Frustrating spins 1 on a three-bladed propeller of triangles

All 7 sites have spin s = 1. H = Σ J Sᵢ·Sⱼ over 9 bonds:
J = 2 on 1–2, 1–3, 1–5, 1–7
J = 1 on 4–5, 6–7
J = x on 1–4, 1–6, 2–3
As x rises from 0, bound the first point x* at which the ground state's total spin changes.

Bounds are rounded outwards (lower ones down, upper ones up), and the intercepts and slopes of the states' lines are rounded up. Percentages come from the printed bounds.

Write H = A + xB. For x ≤ 0, Lieb–Mattis applies to the sublattices {1,4,6} and {2,3,5,7}, of spins 3×1 = 3 and 4×1 = 4, so S = 1. Let E be the lowest energy with S = 1, and F that of the other 7 sectors. Certified diagonalization (<0.1 s) gives, at x = 0:
S | multiplets | energy ≥ | slope ⟨B⟩ ≤
0 | 36 | −11.068 | 0.881
1 | 91 | −12.957 | 2.867
2 | 105 | −12.357 | 2.449
3 | 84 | −11.433 | 1.730
4 | 49 | −9.971 | 0.951
The 3 sectors left out have energy ≥ −8.165.

Split B into solvable pieces, with S(…) summing spins:
  S₁·S(4,6) ≥ −1×(2 + 1) = −3
  S₂·S₃ ≥ −1×(1 + 1) = −2
So B ≥ −3 − 2 = −5. By Weyl, F ≥ −12.357 − 5x while E's state at x = 0 gives E ≤ −12.956 + 2.867x, so x* ≥ 0.599/7.867 ≥ 0.0761.

E and F are concave, so they lie above their chords and below their states' lines ⟨A⟩ + x⟨B⟩. The spin holds while one of E's lines is under F's chords, and has changed once one of F's lines is under E's chords. A coarse scan first finds the spin changed at x = 1, so start there.
x = 1: E ≥ −10.224 with line −10.252 + 0.03x, and F ≥ −10.248 (S = 0) with line −10.969 + 0.722x.
  −12.956 + 2.867x minus F's chord is −0.599 at 0 and 0.159 at 1, so x* ≥ 1×0.599/0.758 ≥ 0.79.
  −10.969 + 0.722x minus E's chord is 1.988 at 0 and −0.023 at 1, so x* ≤ 1×1.988/2.011 ≤ 0.99.
x = 0.9: E ≥ −10.433 with line −12.872 + 2.712x, and F ≥ −10.364 (S = 2) with line −12.081 + 1.909x.
  [0, 0.9] is safe: at worst, at 0.9, −10.431 < −10.364.
  −12.872 + 2.712x minus F's chord is −0.0672 at 0.9 and 0.088 at 1, so x* ≥ 0.9 + 0.1×0.0672/0.1552 ≥ 0.943.
  −10.969 + 0.722x minus E's chord is 0.1138 at 0.9 and −0.023 at 1, so x* ≤ 0.9 + 0.1×0.1138/0.1368 ≤ 0.984.
x = 0.96: E ≥ −10.271 with line −12.853 + 2.691x, and F ≥ −10.277 (S = 0) with line −10.981 + 0.734x.
  −12.853 + 2.691x minus F's chord is −0.0671 at 0.9 and 0.00736 at 0.96, so x* ≥ 0.9 + 0.06×0.0671/0.07446 ≥ 0.9540.
  −10.981 + 0.734x minus E's chord is 0.1126 at 0.9 and −0.00536 at 0.96, so x* ≤ 0.9 + 0.06×0.1126/0.11796 ≤ 0.9573.
x = 0.955: E ≥ −10.2838 with line −12.8549 + 2.6925x, and F ≥ −10.2806 (S = 0) with line −10.9827 + 0.7353x.
  [0.9, 0.955] is safe: at worst, at 0.955, −10.283 < −10.281.
  −12.8549 + 2.6925x minus F's chord is −0.0029625 at 0.955 and 0.0069 at 0.96, so x* ≥ 0.955 + 0.005×0.0029625/0.0098625 ≥ 0.9565.
  −10.9827 + 0.7353x minus E's chord is 0.0033115 at 0.955 and −0.005812 at 0.96, so x* ≤ 0.955 + 0.005×0.0033115/0.0091235 ≤ 0.9569.

So 0.9565 ≤ x* ≤ 0.9569. The width is 0.042% of the lower end, and Weyl's bound reached 8.0% of that end. To first order in x, S = 0 would cross at (−11.068 + 12.957)/(2.867 − 0.881) ≈ 0.951. Classical spins start to cant near 0.667. Further diagonalization finds a ground state with S = 0 at x = 0.959 and 1; S = 2 at x = 1.5; S = 1, 2, 3 or 4 (tied to rounding) at x = 2; S = 3 at x = 3, 5 and 10.